Two qubits with antisymmetric exchange, and two modes with longitudinal and transverse coupling

With Pauli matrices X, Y, Z and untruncated oscillators a and b, in units of a's quantum,
H = 0.5(Z₁ + Z₂) + X₁Z₂ − Z₁X₂ + a†a + 2b†b + 0.4(Z₁ − Z₂)(a + a†) + 0.4X₁(b + b†).
Bound the ground energy E from below, by sums of squares and by constraints on the ground state's moments.

Bounds are rounded outwards (lower ones down, upper ones up). Gaps and percentages come from the printed numbers, unless stated otherwise.

H is real. A Ritz state with up to 8 quanta gives E ≤ −2.37128015, which is S ≈ 0.135 below the uncoupled level at −2.236. Dropping the squares A†A with A = 0.4(Z₁ − Z₂) + a and 2A†A with A = 0.2X₁ + b leaves −0.4 + 0.5(Z₁ + Z₂) + X₁Z₂ − Z₁X₂ + 0.32Z₁Z₂, so E ≥ −2.6020, a gap of 1.7 S.

Any other squares A†A may be dropped too, if what remains acts on the qubits alone. Letting A combine a, a†, b, b† and qubit operators of the same symmetry gives −2.3771, closing 97% of that gap. Further terms in A, the best pair first, with the runners-up in brackets:
Y₁Y₂a and Y₁Y₂a†: −2.3732, 99% closed (in their place, the pair with Y₁Y₂b would reach about −2.3733 and that with Z₁Z₂a −2.3740).
iY₁b and iY₁b†: −2.3724, 99.5% closed (in their place, the pair with iY₂b would reach about −2.3724 and that with iY₁a −2.3725).

Pruned and rounded, such a certificate is H = R + Σ Qᵢⱼvᵢ†vⱼ, with Q positive semidefinite and given by its lower triangle:
v = (X₁, Z₁, Z₂, iY₁Z₂, iZ₁Y₂, a, a†, b),
Q = [0.08; 0, 0.33; 0, −0.33, 0.33; 0, 0.27, −0.27, 0.24; 0, 0.27, −0.27, 0.24, 0.24; 0, 0.27, −0.27, 0.12, 0.12, 0.93; 0, 0.13, −0.13, 0.12, 0.12, 0, 0.07; 0.4, 0, 0, 0, 0, 0, 0, 2].
Expanding reproduces H's terms with oscillators, here up to adjoints:
Z₁a: 0.27 + 0.13 = 0.4
Z₂a: −0.27 − 0.13 = −0.4
X₁b: 0.4
a†a: 0.93 + 0.07 = 1
b†b: 2
iY₁Z₂a: −0.12 + 0.12 = 0
iZ₁Y₂a: −0.12 + 0.12 = 0
What remains is R = −1.29 + 0.5(Z₁ + Z₂) − 0.48X₁X₂ + 0.46(X₁Z₂ − Z₁X₂) + 0.66Z₁Z₂, whose lowest eigenvalue gives E ≥ −2.431. This short version closes 74% of the first gap.

Allowing every A that is linear in the oscillators is the same as minimizing ⟨H⟩ over moments of degree 2 with all ⟨A†A⟩ ≥ 0, and gives −2.371296. An eigenstate also has ⟨[H, O]⟩ = 0, which that optimum violates. Of the most violated cases, these four gain most, with shares from unrounded bounds:
[H, Z₂b²] = −0.8X₁Z₂b − 4Z₂b² + 2iZ₁Y₂b² has the mean 4.9e-4. Imposed alone, it closes under 1% of what is left.
[H, iY₂b] = −0.4iX₁Y₂ + X₂b − 2iY₂b + 2(X₁X₂b + Z₁Z₂b) − 0.8(X₂ab + X₂a†b) has the mean 2.6e-4. Imposed alone, it closes under 1% of what is left.
[H, iY₁b] = −0.4Z₁ + X₁b − 2iY₁b − 2(X₁X₂b + Z₁Z₂b) + 0.8(X₁ab + X₁a†b − Z₁b² − Z₁b†b) has the mean 2.7e-4. Imposed alone, it closes under 1% of what is left.
[H, Z₂a²] = 0.8a − 0.8Z₁Z₂a − 2Z₂a² + 2iZ₁Y₂a² has the mean −2.7e-4. Imposed alone, it closes under 1% of what is left.
A ground state has ⟨O†[H, O]⟩ ≥ 0 as well, since O cannot lower its energy. The cases that limit the fourth moments are
O = a²: ⟨0.8(Z₁a†²a − Z₂a†²a) + 2a†²a²⟩ ≤ 0.
O = ab: ⟨0.4(X₁a†b†a + Z₁a†b†b − Z₂a†b†b) + 3a†b†ab⟩ ≤ 0.
O = b²: ⟨0.8X₁b†²b + 4b†²b²⟩ ≤ 0.

In the table O runs over the products whose commutator fits the degree, and ⟨Oᵢ†[H, Oⱼ]⟩ is a positive matrix.
constraints | moments | lower bound | gap/S | time
degree 2: squares | 125 | −2.371296 | 1.2e-4 | 30 ms
and [H, O] | 125 | −2.3712884 | 6.1e-5 | 40 ms
and O†[H, O] | 125 | −2.3712884 | 6.1e-5 | 80 ms
degree 4: squares alone | 571 | −2.371296 | 1.2e-4 | 0.7 s
and O†[H, O] for O = a², ab, b² | 571 | −2.3712815 | 1.0e-5 | 0.8 s
and [H, O] | 571 | −2.37128026 | 8.1e-7 | 0.9 s
and O†[H, O] | 571 | −2.37128017* | 1.5e-7 | 2 s
*Proved, but the solver was too inaccurate to tell whether these constraints give more.
Squares of degree 4 alone gain nothing, as their quartic terms cannot cancel. The solver's residuals are bounded with the ground state's ‖aᵏψ‖ ≤ 0.8ᵏ and ‖bᵏψ‖ ≤ 0.2ᵏ, which follow from taking those powers for O. Maximizing ⟨H⟩ under the last row's constraints gives E ≤ −2.3712801 with no trial state.

With ⟨H⟩ held below the Ritz bound, the sixth row encloses these moments of the equal mixture of ground states:
moment | first row's optimum (uncertified) | proved
⟨Z₁⟩ | −0.379 | [−0.3787, −0.3786]
⟨Z₂⟩ | −0.421 | [−0.4207, −0.4206]
⟨X₁Z₂⟩ | −0.887 | [−0.8872, −0.8871]
⟨Z₁X₂⟩ | 0.855 | [0.8550, 0.8551]
⟨Z₁a⟩ | −0.128 | [−0.1277, −0.1276]
⟨Z₂a⟩ | 0.142 | [0.1416, 0.1417]
⟨X₁b⟩ | −0.110 | [−0.1099, −0.1098]
⟨a²⟩ | 0.108 | [0.1077, 0.1078]
⟨a†a⟩ | 0.045 | [0.0453, 0.0454]